A one-dimensional mixture of one Bose gas and two Fermi gases with contact repulsion

Spinless particles fill an infinite line, with ħ = 1, total density 1 and pair potentials λc δ(x − x′). We bound the ground-state energy per particle, E, at λ = 0.02, 0.2, 0.5 and 5.

Species | Density | Mass | c with A | c with B | c with C
A (boson) | 0.2 | 1 | 4 | 1 | 0
B (fermion) | 0.5 | 1 | 1 | – | 8
C (fermion) | 0.3 | 1 | 0 | 8 | –

Bounds on E and e(γ) are rounded outwards (lower ones down, upper ones up). Gaps come from the printed numbers.

A Lieb–Liniger gas of density n, inverse mass μ and coupling g has the energy density μn³e(γ)/2, with γ = g/(μn). Here e rises from γ at weak coupling to π²/3, and is enclosed from its integral equation, at the unrounded γ. The lowest state of any symmetry is bosonic, so this is a lower bound for any set of species that share μ and g. Split H into such pieces, where the μ's of those that hold a species add to at most its 1/mass, and the g's of those that hold a pair to at most its λc. The pieces' energies add to a lower bound. Like fermions never meet, so their coupling counts as ∞.

λ | Piece | n | μ | g | γ | e(γ) ≥ | Energy
0.02 | AB | 0.7 | 0.0044 | 0.02 | 6.49 | 1.982 | 0.00150
0.02 | BC | 0.8 | 0.038 | 0.16 | 5.26 | 1.811 | 0.01762
0.02 | A | 0.2 | 0.9956 | 0.06 | 0.301 | 0.2369 | 0.00094
0.02 | B | 0.5 | 0.9576 | ∞ | ∞ | 3.289 | 0.19685
0.02 | C | 0.3 | 0.962 | ∞ | ∞ | 3.289 | 0.04271
So E ≥ 0.2596.
0.2 | AB | 0.7 | 0.041 | 0.2 | 6.97 | 2.038 | 0.0143
0.2 | BC | 0.8 | 0.38 | 1.6 | 5.26 | 1.811 | 0.1762
0.2 | A | 0.2 | 0.959 | 0.6 | 3.13 | 1.385 | 0.0053
0.2 | B | 0.5 | 0.579 | ∞ | ∞ | 3.289 | 0.1190
0.2 | C | 0.3 | 0.62 | ∞ | ∞ | 3.289 | 0.0275
So E ≥ 0.342.
0.5 | AB | 0.7 | 0.096 | 0.5 | 7.44 | 2.090 | 0.0344
0.5 | BC | 0.8 | 0.904 | 4 | 5.53 | 1.852 | 0.4286
0.5 | A | 0.2 | 0.904 | 1.5 | 8.30 | 2.174 | 0.0079
0.5 | C | 0.3 | 0.096 | ∞ | ∞ | 3.289 | 0.0043
So E ≥ 0.475.
5 | BC | 0.8 | 1 | 40 | 50.0 | 3.042 | 0.7788
5 | A | 0.2 | 1 | 20 | 100 | 3.162 | 0.0126
So E ≥ 0.791. Unused coupling: AB 5.

From above, a group of species shares one Lieb–Liniger wavefunction, with μ averaged over its particles and g over its pairs. Groups that overlap are independent, and add the mean field λc n n′ for each two of their species. Separate domains divide the line; n is then the density inside one, and its energy is weighted by its share.

λ | Group | Domain (share) | n | μ | g | γ | e(γ) ≤ | Energy
0.02 | A | 1 (1) | 0.2 | 1 | 0.08 | 0.400 | 0.3030 | 0.00121
0.02 | B | 1 (1) | 0.5 | 1 | ∞ | ∞ | 3.290 | 0.20563
0.02 | C | 1 (1) | 0.3 | 1 | ∞ | ∞ | 3.290 | 0.04442
Mean field adds 0.02600, so E ≤ 0.2773.
0.2 | A | 1 (1) | 0.2 | 1 | 0.8 | 4.00 | 1.585 | 0.0063
0.2 | B | 1 (1) | 0.5 | 1 | ∞ | ∞ | 3.290 | 0.2056
0.2 | C | 1 (1) | 0.3 | 1 | ∞ | ∞ | 3.290 | 0.0444
Mean field adds 0.2600, so E ≤ 0.517.
0.5 | A | 1 (0.38) | 10/19 | 1 | 2 | 3.80 | 1.543 | 0.0427
0.5 | C | 1 (0.38) | 15/19 | 1 | ∞ | ∞ | 3.290 | 0.3076
0.5 | B | 2 (0.62) | 25/31 | 1 | ∞ | ∞ | 3.290 | 0.5349
So E ≤ 0.886.
5 | A | 1 (0.39) | 20/39 | 1 | 20 | 39.0 | 2.978 | 0.0783
5 | C | 1 (0.39) | 10/13 | 1 | ∞ | ∞ | 3.290 | 0.2920
5 | B | 2 (0.61) | 50/61 | 1 | ∞ | ∞ | 3.290 | 0.5526
So E ≤ 0.923.

Method | λ = 0.02 | λ = 0.2 | λ = 0.5 | λ = 5
E ≥, pieces of one species (0.03 s per λ) | 0.2512 | 0.256 | 0.259 | 0.262
E ≥, pieces of up to two species (0.05 s) | 0.2596 | 0.342 | 0.475 | 0.791
E ≥, pieces of up to three species (0.05 s) | 0.2596 | 0.342 | 0.475 | 0.791
E ≤, all independent | 0.2773 | 0.517 | 0.910 | 6.763
E ≤, one group | 1.6450 | 1.645 | 1.645 | 1.645
E ≤, all apart | 0.9462 | 1.152 | 1.291 | 1.583
E ≤, best grouping | 0.2773 | 0.517 | 0.886 | 0.923
best gap/upper bound | 6.4% | 34% | 46% | 14%